Casimir inequalities for a spin-½ Heisenberg strip with three sites, seven squares and seven pentagons per cell

Each cell n ∈ ℤ has spins aₙ, bₙ and cₙ of length ½ (ħ = 1), and

H = Σₙ [4 (aₙ·cₙ + aₙ·bₙ₊₁ + bₙ·cₙ₊₁ + bₙ·bₙ₊₁) + 3 (aₙ·aₙ₊₁ + cₙ·cₙ₊₁ + cₙ·aₙ₊₂)].

Bound the ground-state energy per cell, e, in exact rationals by adding angular momenta.

Bounds and percentage ranges are rounded outwards (lower ends down, upper ends up), but a fraction's decimal after ≈ is rounded to the nearest. The gap and percentages come from the printed bounds.

Averaged over n, let x = ⟨aₙ·cₙ⟩, y = ⟨aₙ·aₙ₊₁ + cₙ·cₙ₊₁⟩/2, z = ⟨aₙ·bₙ₊₁ + bₙ·cₙ₊₁⟩/2, u = ⟨bₙ·bₙ₊₁⟩ and v = ⟨cₙ·aₙ₊₂⟩, so that e = 4x + 6y + 8z + 4u + 3v. A block here is two groups of spins, with one coupling inside each and one between them. The pairs in a group of total length A add up to [A(A + 1) − Σs(s + 1)]/2, and groups of lengths A ≥ B have a scalar product in [−B(A + 1), AB]. A block's lowest level, averaged over its images under the lattice's symmetries, is a linear inequality on the means, and a linear program combines these.

Single bonds give x ≥ −3/4, y ≥ −3/4, z ≥ −3/4, u ≥ −3/4 and v ≥ −3/4, so e ≥ −3 − 9/2 − 6 − 3 − 9/4 = −75/4 = −18.75.

Blocks of three spins:
- a₁·(c₁ + b₂) ≥ −½×(1 + 1), so x + z ≥ −1 (the last optimum had −3/2).
- a₂·(a₁ + a₃) ≥ −½×(1 + 1), so y ≥ −1/2 (was −3/4).
- a₃·(c₁ + a₂) ≥ −½×(1 + 1), so y + v ≥ −1 (was −3/2).
- b₂·(a₁ + c₃) ≥ −½×(1 + 1), so z ≥ −1/2 (was −3/4).
- b₂·(b₁ + b₃) ≥ −½×(1 + 1), so u ≥ −1/2 (was −3/4).
Then e = 4(x + z) + 3y + 3(y + v) + 4z + 4u ≥ −4 − 3/2 − 3 − 2 − 2 = −25/2 = −12.5. An optimal point is x = −1/2, y = −1/2, z = −1/2, u = −1/2, v = −1/2.

Blocks of four spins:
- a₂·(a₁ + c₂ + a₃) ≥ −½×(3/2 + 1), so x + 2y ≥ −5/4 (was −3/2).
- c₂·(b₁ + a₂ + a₄) ≥ −½×(3/2 + 1), so x + z + v ≥ −5/4 (was −3/2).
- c₂·(b₁ + c₁ + a₄) ≥ −½×(3/2 + 1), so y + z + v ≥ −5/4 (was −3/2).
- b₂·(a₁ + b₁ + b₃) ≥ −½×(3/2 + 1), so z + 2u ≥ −5/4 (was −3/2).
- b₂·(a₁ + b₁ + c₃) ≥ −½×(3/2 + 1), so 2z + u ≥ −5/4 (was −3/2).
Then e = (7/3)(x + 2y) + (5/3)(x + z + v) + (4/3)(y + z + v) + (z + 2u) + 2(2z + u) ≥ −35/12 − 25/12 − 5/3 − 5/4 − 5/2 = −125/12 ≈ −10.4167. An optimal point is x = −5/12, y = −5/12, z = −5/12, u = −5/12, v = −5/12.

Blocks of five spins:
- a₂·(a₁ + c₂ + a₃ + b₃) ≥ −½×(2 + 1), so x + 2y + z ≥ −3/2 (was −5/3).
- c₂·(b₁ + c₁ + a₂ + a₄) ≥ −½×(2 + 1), so x + y + z + v ≥ −3/2 (was −5/3).
- c₂·(c₁ + a₂ + c₃ + a₄) ≥ −½×(2 + 1), so x + 2y + v ≥ −3/2 (was −5/3).
- c₂·(b₁ + c₁ + c₃ + a₄) ≥ −½×(2 + 1), so 2y + z + v ≥ −3/2 (was −5/3).
- b₂·(a₁ + b₁ + b₃ + c₃) ≥ −½×(2 + 1), so z + u ≥ −3/4 (was −5/6).
Then e = (5/4)(x + 2y + z) + (5/2)(x + y + z + v) + (1/4)(x + 2y + v) + (1/4)(2y + z + v) + 4(z + u) ≥ −15/8 − 15/4 − 3/8 − 3/8 − 3 = −75/8 = −9.375. An optimal point is x = −3/8, y = −3/8, z = −3/8, u = −3/8, v = −3/8.

Blocks of six spins:
- c₂·(b₁ + c₁ + a₂ + c₃ + a₄) ≥ −½×(5/2 + 1), so x + 2y + z + v ≥ −7/4 (was −15/8).
Then e = (x + 2y + z) + 2(x + y + z + v) + (x + 2y + z + v) + 4(z + u) ≥ −3/2 − 3 − 7/4 − 3 = −37/4 = −9.25. An optimal point is x = −3/4, y = −1/4, z = −1/4, u = −1/2, v = −1/4.

Bring in the uncoupled p = ⟨bₙ·aₙ₊₁ + cₙ·bₙ₊₁⟩/2, which must cancel in the end:
- (a₁ + c₁ + b₂)² ≥ 3/4 (spin ½ or more) puts its three pairs' sum at or above (3/4 − 3×3/4)/2, so x + z + p ≥ −3/4.
- With c₁ + a₃ of length 0 or 1, −2 b₂·(c₁ + a₃) + c₁·a₃ is at least 0 − 3/4 = −3/4 or −1 + 1/4 = −3/4, so v − 4p ≥ −3/4.
Then e = (1/4)(x + 2y + z) + (11/4)(x + 2y + z + v) + (x + z + p) + 4(z + u) + (1/4)(v − 4p) ≥ −3/8 − 77/16 − 3/4 − 3 − 3/16 = −73/8 = −9.125. An optimal point is x = −5/8, y = −5/16, z = −1/4, u = −1/2, v = −1/4, p = 1/8.

All two-group blocks of up to six among nine consecutive spins (ordered a₁, b₁, c₁, a₂, …), with 16 unknowns, give e ≥ −8.2270 from 14 inequalities, a separate certificate that is not printed. The uncoupled p was picked with hindsight, by trying subsets of the means in this program's certificate.

From above, take products of blocks in which two groups at full length are coupled to their least total spin. The projection theorem gives the moments, and a bond between blocks has their product. Periods of 1, 2 and 3 cells were searched.
- Single spins, repeated every two cells: point a₁, b₁, c₂ up and c₁, a₂, b₂ down. Then x = −1/4, y = −1/4, z = (−2×1/4 + 2×1/4)/4 = 0, u = −1/4 and v = −1/4, so e ≤ −17/4 = −4.25.
- Pairs, repeated every two cells: couple b₁ with b₂ to a singlet, so that ⟨b₁·b₂⟩ = −3/4; point a₁, c₂ up and c₁, a₂ down. Then x = −1/4, y = −1/4, z = 0, u = (−3/4 + 0)/2 = −3/8 and v = −1/4, so e ≤ −19/4 = −4.75.
- Up to four spins, repeated every two cells: couple a₁ + c₂ (spin 1) with c₁ + a₂ (spin 1) to a singlet, so that, for example, ⟨a₁·c₁⟩ = −1/2; couple b₁ with b₂ to a singlet, so that ⟨b₁·b₂⟩ = −3/4. Then x = −1/2, y = (−2×1/2 + 2×0)/4 = −1/4, z = 0, u = (−3/4 + 0)/2 = −3/8 and v = 0, so e ≤ −5.

Numerically, locally translation-invariant density matrices on 11 spins certify e ≥ −7.712 (1 s for the best cluster tried), and a matrix-product state of bond dimension 32 certifies e ≤ −7.166 (2 s). The gap between the rational bounds −8.2270 (from all two-group blocks) and −5 is 3.23, about 45% of |e| ≈ 7.166. By the numerical bounds, the rational lower bound's own error is 15 to 33% of that gap.

The matrix-product state has x = −0.277, y = −0.302, z = −0.255, u = −0.333, v = −0.291 and p = 0.020 (uncertified). Its excess over −73/8, which includes its own error, is the sum of each inequality's slack times its multiplier:

inequality | slack | multiplier | product
x + 2y + z ≥ −3/2 | 0.364 | 1/4 | 0.091
x + 2y + z + v ≥ −7/4 | 0.323 | 11/4 | 0.888
x + z + p ≥ −3/4 | 0.238 | 1 | 0.238
z + u ≥ −3/4 | 0.162 | 4 | 0.648
v − 4p ≥ −3/4 | 0.379 | 1/4 | 0.095

These products, from the rounded means, add up to 1.960.

With coupling J on the y and v bonds, e = 4x + 2Jy + 8z + 4u + Jv. Keep to coupled pairs. Other blocks then matter too:
- a₃·(c₁ + a₂ + a₄) ≥ −½×(3/2 + 1), so 2y + v ≥ −5/4.

J | optimal x, y, z, u, v | e ≥
0 to 4 | −3/4, −1/4, −1/4, −1/2, −1/4 | −7 − (3/4)J
4 to 16 | −1/4, −1/4, −1/4, −1/2, −3/4 | −5 − (5/4)J